Delsarte–Yudin bounds for 33 quaternionic lines on ℍP² with the Riesz repulsion 1/r^(3/2)

N = 33 lines in quaternionic 3-space act as classical particles. Unit vectors x and y have the distance r = √(1 − |⟨x,y⟩|²). The energy E sums 1/r^(3/2) over all 528 pairs, and E₀ is its minimum.

Bounds are rounded outwards (lower ones down, upper ones up). Gaps come from the printed bounds.

With t = |⟨x,y⟩|², a pair has f(t) = 1/(1 − t)^(3/4). The zonal polynomials of ℍP² are P₁ = (3t − 1)/2, P₂ = (28t² − 21t + 3)/10, P₃ = (30t³ − 36t² + 12t − 1)/5, P₄ = (99t⁴ − 165t³ + 90t² − 18t + 1)/7, … By the addition theorem, each structure factor S_k = 1 + (2/33) Σ_pairs P_k(t) is a sum of squares. For h = Σ c_k P_k,
E = 544.5 c₀ − 16.5 h(1) + Σ_pairs (f − h) + 16.5 Σ_(k≥1) c_k S_k,
so E₀ ≥ 544.5 c₀ − 16.5 h(1) if h ≤ f and c₁, c₂, … ≥ 0.

Where should h touch f? The uniform moments are ⟨t^j⟩ = 1/3, 1/7, 1/14, … If S₁ to S_m vanished, a particle's 32 partners would have Σ t^j = 33⟨t^j⟩ − 1 = 10, 26/7, 19/14, … up to j = m. Rule m, the Gauss or Radau quadrature for these sums, puts w partners at each root t of a polynomial. As f's derivatives are nonnegative, its Hermite interpolant there is an h ≤ f. Each has c_k ≥ 0, and proves E₀ ≥ 16.5 Σ w f. The last column is the rule's own 1 + Σ w P_(m+1)(t), which no real configuration can make negative. All entries are calculated from the unrounded t and w.
m | polynomial | t (w) | f(t) | lower bound | S_(m+1)
1 | 16t − 5 | 5/16 (32) | 1.324 | 699.3 | −1.7
2 | t(35t − 13) | 0 (5.08), 13/35 (26.92) | 1.000, 1.417 | 713.047 | 0.13
At m = 3, 84t² − 28t − 1 has a root outside (0, 1). Rule 2 has S₄ = 2.3, S₅ = 0.24, S₆ = 1.3, S₇ = 0.81, S₈ = 1.3, and nothing negative up to k = 14, so by duality those degrees add nothing.

For an explicit h of degree 2, round the nodes to 0, 0.37, 0.37 (doubled where h is tangent). Calculated unrounded and shown to 6 decimals, f's divided differences are
order 0: 1, 1.414147, 1.414147
order 1: 1.119316, 1.683508
order 2: 1.524843
h = 1 + 1.119316t + 1.524843t(t − 0.37)
= 1 + 0.555125t + 1.524843t²
= 1.402876 + 1.132505 P₁ + 0.544587 P₂.
Here f − h = t(t − 0.37)² f⁽³⁾(ξ)/6 ≥ 0, h(1) = 3.079968 and E₀ ≥ 713.04.

The best of 1000 numerical descents has, numerically, 12 kinds of site, with t from 0.001 to 0.428. Its verified energy gives 713.047 ≤ E₀ ≤ 713.919. Random positions average 764.52, so the correlation energy (the amount that the upper bound saves) is 50.60. Relative to the correlation energy, the gap is 29% at degree 1 and 1.7% at 2.

Of the remaining gap of 0.872, Σ (f − h) supplies 68.8% (all shares are uncertified, and from unrounded values). Here the trial's pairs are assigned to the relaxed optimum's nearest shell in t:
r | partners, relaxed | partners, trial | share of gap
0.793 | 26.9 | 26.24 | 30.4%
1.000 | 5.08 | 5.76 | 38.4%
The S_k supply 31.2%. Forbidding P_k at degree 2 adds the last column to the relative gap. A 0 means zero within the solvers' tolerance.
k | c_k | relaxed S_k | trial S_k | share of gap | loss
1 | 1.13 | 0 | 0.00014 | 0.3% | 366%
2 | 0.547 | 0 | 0.030 | 30.9% | 27%

No slack term can exceed the gap, so a ground state has every r ≥ 0.45 (by interval bounds on the last f − h; the trial's least is 0.756) and S₁ ≤ 0.872/(16.5c₁) ≤ 0.047.